The Neumann gap of a polyomino of 17 squares

· · A B C ·
· · D E F G
H I J · · ·
· K L M · ·
N O P Q · ·

With ∂ψ/∂n = 0 on the boundary of these 17 unit squares, the continuum −∇² has λ₁ = 0. Bound λ₂. Where is its eigenfunction steepest?

Bounds are rounded outwards (lower ones down, upper ones up). Widths come from the printed bounds.

Let m be the mean of ψ on a square. Over adjacent pairs, Σ(m − m′)² ≤ ∫|∇ψ|², and the variance within the squares is at most ∫|∇ψ|²/π². Adding the variances between and within them gives 1/λ₂ ≤ 1/a + 1/π², where a is the gap of the squares' graph Laplacian.

Dropping BE, CF, KL, OP and PQ leaves a tree. Join every pair of squares by its path. By Cauchy–Schwarz, 17/a is at most the largest total length of the paths through one link.

link | smaller side | sizes | each side's summed distances to it | total length
DJ | ABCDEFG | 7, 10 | 12, 20 | 7×10 + 10×12 + 7×20 = 330
IJ | HIKNO | 5, 12 | 7, 27 | 5×12 + 12×7 + 5×27 = 279
JL | LMPQ | 4, 13 | 4, 31 | 4×13 + 13×4 + 4×31 = 228
IK | KNO | 3, 14 | 3, 40 | 3×14 + 14×3 + 3×40 = 204
AD | ABC | 3, 14 | 3, 36 | 3×14 + 14×3 + 3×36 = 192
DE | EFG | 3, 14 | 3, 36 | 3×14 + 14×3 + 3×36 = 192
KO | NO | 2, 15 | 1, 54 | 2×15 + 15×1 + 2×54 = 153
AB | BC | 2, 15 | 1, 50 | 2×15 + 15×1 + 2×50 = 145
EF | FG | 2, 15 | 1, 50 | 2×15 + 15×1 + 2×50 = 145
LM | MQ | 2, 15 | 1, 45 | 2×15 + 15×1 + 2×45 = 135
NO | N | 1, 16 | 0, 69 | 16 + 69 = 85
BC | C | 1, 16 | 0, 65 | 16 + 65 = 81
FG | G | 1, 16 | 0, 65 | 16 + 65 = 81
MQ | Q | 1, 16 | 0, 60 | 16 + 60 = 76
LP | P | 1, 16 | 0, 47 | 16 + 47 = 63
HI | H | 1, 16 | 0, 45 | 16 + 45 = 61

So a ≥ 17/330 and λ₂ ≥ 0.0512. The full Laplacian has the diagonal (2, 3, 2, 3, 3, 3, 1, 1, 3, 3, 3, 4, 2, 1, 3, 3, 2). With 0.107 taken off it, the pivots are 1.89, 2.36, 1.47, 2.21, 1.60, 1.02, −0.089, 0.893, 1.77, 4.86, 2.26, 3.14, 1.57, 0.893, 1.24, 1.37, 0.017. Only G's is negative, so a > 0.107 and λ₂ ≥ 0.105. From above, try a bilinear ψ with these corner values:

  ·   ·  14  15  18  20   ·
  ·   ·  11  13  17  21  23
−10  −9  −1   6  17  22  23
−10  −9  −8  −9 −13   ·   ·
−16 −14 −13 −13 −13   ·   ·
−16 −15 −15 −14 −14   ·   ·

Summed from A to Q, ∫|∇ψ|² = (52 + 88 + 58 + 688 + 460 + 124 + 16 + 6 + 244 + 844 + 156 + 124 + 64 + 16 + 16 + 16 + 6)/6 = 1489/3, ∫ψ² = (6346 + 8974 + 13024 + 2230 + 6538 + 13402 + 17830 + 3252 + 1750 + 730 + 4434 + 4222 + 5212 + 8380 + 7318 + 6814 + 6564)/36 = 29255/9 and ∫ψ = 1/4. Without its mean, ψ gives λ₂ ≤ 0.153. On triangles of diameter h, Crouzeix–Raviart elements with Liu's correction, and conforming linear ones, give these lower and upper bounds:

h | edges | lower | upper | width/upper | time
1 | 115 | 0.119 | 0.156 | 24% | 8 ms
1/2 | 434 | 0.129 | 0.144 | 10% | 20 ms
1/4 | 1684 | 0.1333 | 0.1392 | 4.2% | 30 ms
1/8 | 6632 | 0.1350 | 0.1374 | 1.7% | 0.2 s (also bounding λ₃ to λ₆)

As the last mesh also gives λ₃ ≥ 0.602, the level is simple. An accurate trial state spends these percentages of its kinetic energy in each square, uncertified:

 ·  ·  3  3  1  ·
 ·  · 25 13  3  1
<1  7 30  ·  ·  ·
 ·  4  6  2  ·  ·
<1  1  1 <1  ·  ·

D, E and J take 68% of it, on 18% of the area.